The three lowest ³Pᵉ levels of Li⁺, with all forces screened at κ = 0.05

Two electrons move in continuous space around a fixed nucleus of charge 3. In atomic units,
H = p₁²/2 + p₂²/2 − 3exp(−0.05r₁)/r₁ − 3exp(−0.05r₂)/r₂ + exp(−0.05r₁₂)/r₁₂.
The ³Pᵉ sector has L = 1, even parity and antisymmetry in the positions of 1 and 2. It has no s orbitals, so its continuum starts at E∞, the screened 2p energy of Li²⁺. Enclose its lowest levels E₁ ≤ E₂ ≤ E₃, relative to the binding energies Bₖ = E∞ − Eₖ, taking the bound on E₄ from a homotopy.

Bounds and the final ranges are rounded outwards (lower ends down, upper ends up), but Ritz values along the path to the nearest. Gaps, shortfalls and margins come from the printed numbers, unless stated otherwise.

The start. Dropping exp(−0.05r₁₂)/r₁₂ leaves H(0), two electrons in −3exp(−0.05r)/r. Counting nodes in interval arithmetic gives −0.981056676 ≤ E∞ ≤ −0.981056674. Every other orbital with l ≥ 1 lies above −0.37, and twice that exceeds E∞, so below E∞ one electron stays in 2p. Screening raises a level by between 0 and 0.15:
orbital | Coulomb | screened ≥ | Coulomb + 0.15
2p | −1.12500 | −0.98106 | −0.97500
3p | −0.50000 | −0.36455 | −0.35000
4p | −0.28125 | −0.15668 | −0.13125
5p | −0.18000 | −0.06804 | −0.03000
6p | −0.12500 | −0.02678 | 0.02500
7p | −0.09184 | −0.00796 | 0.05816
Adding E∞, the lowest ³Pᵉ levels of H(0) are at least −1.96212 (2p²), −1.34561 (2p3p), −1.13774 (2p4p), −1.04910 (2p5p), −1.00784 (2p6p) and −0.98902 (2p7p).

The homotopy. H(t) = H(0) + t exp(−0.05r₁₂)/r₁₂ increases with t, so a lower bound on a level holds for all later t. Each step picks a t at which level j is still under the known bound ρ on level j + 1, and bounds level j by Temple's inequality, Eⱼ ≥ ⟨H⟩ − σ²/(ρ − ⟨H⟩), for a function of 93 terms with variance σ². It starts from H(0)'s level 6, and rounds each bound down:
t | known | ⟨H(t)⟩ | σ² | new
0.715 | E₆ ≥ −0.98902 | −0.989490 | 2.18e-7 | E₅ ≥ −0.98996
1 | E₅ ≥ −0.98996 | −0.999948 | 4.12e-7 | E₄ ≥ −0.99999
So the index falls from 6 to 4, and that level's Ritz value at t = 1 is −0.99995.

The lowest Ritz values along the path, in the homotopy's space of 93 terms:
t | E₁ | E₂ | E₃ | E₄ | E₅
0 | −1.96211 | −1.34560 | −1.13773 | −1.04909 | −1.00783
0.25 | −1.85365 | −1.28764 | −1.10894 | −1.03408 | −1.00026
0.5 | −1.75001 | −1.23435 | −1.08283 | −1.02085 | −0.99393
0.75 | −1.65117 | −1.18582 | −1.05948 | −1.00945 | −0.98886
1 | −1.55706 | −1.14218 | −1.03902 | −0.99995 | −0.98506

Temple and Lehmann. Take the bound on E₄ as ρ = −0.99999. No level lies between E₃ and ρ, so (H − E₃)(H + 0.99999) ≥ 0. Any ψ with ⟨H⟩ < −0.99999 and variance σ² then gives E₃ ≥ ⟨H⟩ − σ²/(−0.99999 − ⟨H⟩). Temple's bound uses the third Rayleigh–Ritz function, and Lehmann's the function that maximizes the right-hand side, among
ψ = AP(Ω) exp(−1.5r₁ − 0.65r₂) + AP(Ω − 2) exp(−2.2r₁ − 2.2r₂) − (1 ↔ 2),
where wⱼ = xⱼ + iyⱼ, A = w₁z₂ − z₁w₂, and each P(n) is any polynomial of degree n in r₁, r₂, r₁₂ (absent for n < 0). The table gives the Ritz upper bound, that function's variance, the two lower bounds, and the gap from Lehmann to Ritz.
Ω | terms | Ritz | σ² | Temple | Lehmann | gap/B₃ | seconds
1 | 4 | −0.457 | 0.429 | – | – | – | 0.09
2 | 11 | −1.021 | 0.0138 | −1.68 | −1.15 | 2.2 | 0.2
3 | 23 | −1.0370 | 0.001627 | −1.081 | −1.0469 | 0.17 | 0.3
4 | 42 | −1.03879 | 3.51e-4 | −1.0479 | −1.03974 | 0.016 | 0.6
5 | 69 | −1.039003 | 3.26e-5 | −1.03984 | −1.039066 | 0.0011 | 2
6 | 106 | −1.0390203 | 3.92e-6 | −1.03913 | −1.0390258 | 9.5e-5 | 3
7 | 154 | −1.03902175 | 2.81e-7 | −1.0390290 | −1.03902221 | 7.9e-6 | 5
Up to Ω = 1 the Ritz value exceeds −0.99999, so no lower bound is given. At Ω = 3, by the unrounded values, Lehmann gives up about 7.2e-4 in ⟨H⟩ to cut σ² from 0.001627 to 3.84e-4. Interval arithmetic certifies −1.03902221 ≤ E₃ ≤ −1.03902175, and the upper bound gives the scale B₃ ≈ 0.05797.

A certificate of 10 terms:
ψ = (1 − 0.686r₂ + 0.0581r₁₂ + 0.152r₂² − 0.0375r₂r₁₂ − 0.0218r₂³ + 0.00403r₂²r₁₂ + 0.00169r₂⁴) A exp(−1.5r₁ − 0.65r₂) + (−0.232r₁r₂ + 0.475r₂r₁₂) A exp(−2.2r₁ − 2.2r₂) − (1 ↔ 2)
has ⟨H⟩ ≈ −1.03836 and σ² ≈ 2.89e-4. Subtracting 2.89e-4/0.03837 gives E₃ ≥ −1.0459, which is 0.12 B₃ short of the upper bound. Refitting without each term in turn, with unrounded coefficients, multiplies the shortfall by 5.8, 5.1, 1.5, 3.0, 1.9, 2.4, 1.8, 3.9, 1.2, 1.8.

Where the slack in E₃ is. By quadrature, each range of the larger distance holds these shares of the Ritz function's probability and variance:
max(r₁, r₂) | probability at Ω = 6 | σ² at Ω = 3 | σ² at Ω = 6
below 0.7 | < 0.1% | 35.1% | 54.1%
0.7 to 3 | 3.6% | 38.0% | 21.8%
3 to 10 | 26.6% | 20.2% | 12.5%
10 to 30 | 69.8% | 6.7% | 11.4%
above 30 | < 0.1% | < 0.1% | 0.2%

Level 2. The lower bound on E₃, rounded down, now serves as ρ = −1.04, with
ψ = AP(Ω) exp(−1.5r₁ − 0.87r₂) + AP(Ω − 2) exp(−2.2r₁ − 2.2r₂) − (1 ↔ 2).
Ω | terms | Ritz | σ² | Temple | Lehmann | gap/B₂ | seconds
1 | 4 | −1.12 | 0.0168 | −1.33 | −1.30 | 1.1 | 0.1
2 | 11 | −1.1413 | 0.00119 | −1.154 | −1.1477 | 0.040 | 0.3
3 | 23 | −1.14212 | 1.90e-4 | −1.1440 | −1.14287 | 0.0047 | 0.6
4 | 42 | −1.142177 | 1.23e-5 | −1.14230 | −1.142262 | 5.3e-4 | 1
5 | 69 | −1.1421794 | 1.37e-6 | −1.142193 | −1.1421878 | 5.2e-5 | 2
6 | 106 | −1.14217953 | 1.10e-7 | −1.1421807 | −1.14218032 | 4.9e-6 | 3
7 | 154 | −1.14217954 | 2.15e-8 | −1.14217976 | −1.14217968 | 8.7e-7 | 8
So −1.14217968 ≤ E₂ ≤ −1.14217954, and the upper bound gives the scale B₂ ≈ 0.1611.

A certificate of 9 terms:
ψ = (1 + 0.084r₁₂ − 0.14r₂² − 0.025r₁² − 0.047r₂r₁₂ − 0.00099r₂⁴) A exp(−1.5r₁ − 0.87r₂) + (1.5 + 1.9r₂r₁₂ − 0.28r₁₂²) A exp(−2.2r₁ − 2.2r₂) − (1 ↔ 2)
has ⟨H⟩ ≈ −1.14193 and σ² ≈ 4.05e-4. Subtracting 4.05e-4/0.10193 gives E₂ ≥ −1.1460, which is 0.024 B₂ short of the upper bound. Refitted without each term in turn, the shortfall grows by factors of 9.8, 1.5, 4.5, 1.9, 2.2, 1.2, 6.0, 3.1, 1.4.

Uncertified moments of three trial functions for E₂, where a cusp is the mean logarithmic slope of ψ/A at contact:
function | Ritz, Ω = 2 | Lehmann, Ω = 2 | Ritz, Ω = 7
⟨r₁⟩ = ⟨r₂⟩ | 3.623 | 3.562 | 3.722
⟨r₁₂⟩ | 5.889 | 5.783 | 6.074
⟨1/r₁₂⟩ | 0.2125 | 0.2175 | 0.2079
cusp in r₁ (Kato's value: −1.5) | −1.531 | −1.508 | −1.500
cusp in r₁₂ (Kato's value: 0.25) | 0.131 | 0.159 | 0.248

Level 1. The lower bound on E₂, rounded down, now serves as ρ = −1.143, with
ψ = AP(Ω) exp(−1.5r₁ − 1.5r₂) + AP(Ω − 2) exp(−3.3r₁ − 3.3r₂) − (1 ↔ 2).
Ω | terms | Ritz | σ² | Temple | Lehmann | gap/B₁ | seconds
0 | 1 | −1.517 | 0.0585 | −1.68 | −1.68 | 0.28 | 0.05
1 | 3 | −1.5536 | 0.00738 | −1.572 | −1.5634 | 0.017 | 0.09
2 | 8 | −1.55695 | 4.73e-4 | −1.5581 | −1.55753 | 0.0010 | 0.3
3 | 16 | −1.557050 | 5.64e-5 | −1.55719 | −1.557121 | 1.2e-4 | 0.6
5 | 47 | −1.5570601 | 1.30e-6 | −1.5570633 | −1.5570619 | 3.1e-6 | 2
So −1.5570619 ≤ E₁ ≤ −1.5570601, and the upper bound gives the scale B₁ ≈ 0.5760.

A certificate of 8 terms:
ψ = (1 + 0.22r₁₂ + 0.12r₂² − 0.015r₁r₂ − 0.017r₁₂² + 0.0088r₂³ − 0.029r₁r₂² + 0.02r₁r₂r₁₂) A exp(−1.5r₁ − 1.5r₂) − (1 ↔ 2)
has ⟨H⟩ ≈ −1.557010 and σ² ≈ 9.62e-5. Subtracting 9.62e-5/0.41401 gives E₁ ≥ −1.55725, which is 3.3e-4 B₁ short of the upper bound. Refitted without each term in turn, the shortfall grows by factors of 410, 72, 8.2, 1.3, 5.3, 1.3, 5.8, 8.4.

What mattered for E₁. With the space at Ω = 3 restricted in one way at a time, the unrounded bounds lie this far from the unrounded Ritz value at Ω = 5, in units of B₁:
restriction | terms | Ritz above | Lehmann below
full space | 16 | 1.6e-5 | 1.0e-4
without exp(−3.3r₁ − 3.3r₂) | 13 | 1.7e-5 | 1.1e-4
no r₁₂ in P | 8 | 0.011 | 0.062
even powers of r₁₂ in P | 10 | 0.0015 | 0.023
P linear in r₁₂ | 13 | 6.9e-5 | 9.2e-4
P quadratic in r₁₂ | 15 | 1.7e-5 | 1.4e-4

What the starting level buys:
start at t = 0 | steps in t | E₄ ≥ | margin over E₃'s upper bound, in B₃
E₄ ≥ −1.0491 | none | −1.0491 | too low
E₅ ≥ −1.00784 | 0.77 | −1.00928 | 0.51
E₆ ≥ −0.98902 | 0.715, 1 | −0.99999 | 0.67

What follows. One unit of energy is about 27.211 eV, and the approximate values come from the lower ends. The last 2 columns show how far each lower bound falls short of the best upper one, divided by that level's scale.
k | Bₖ | ≈ Bₖ in eV | H(0) | Lehmann
1 | 0.5760034 to 0.5760053 | 15.7 | 0.70 | 3.1e-6
2 | 0.16112286 to 0.16112301 | 4.38 | 1.3 | 8.7e-7
3 | 0.05796507 to 0.05796554 | 1.58 | 1.7 | 7.9e-6
The fourth ³Pᵉ level is bound by at most 0.019.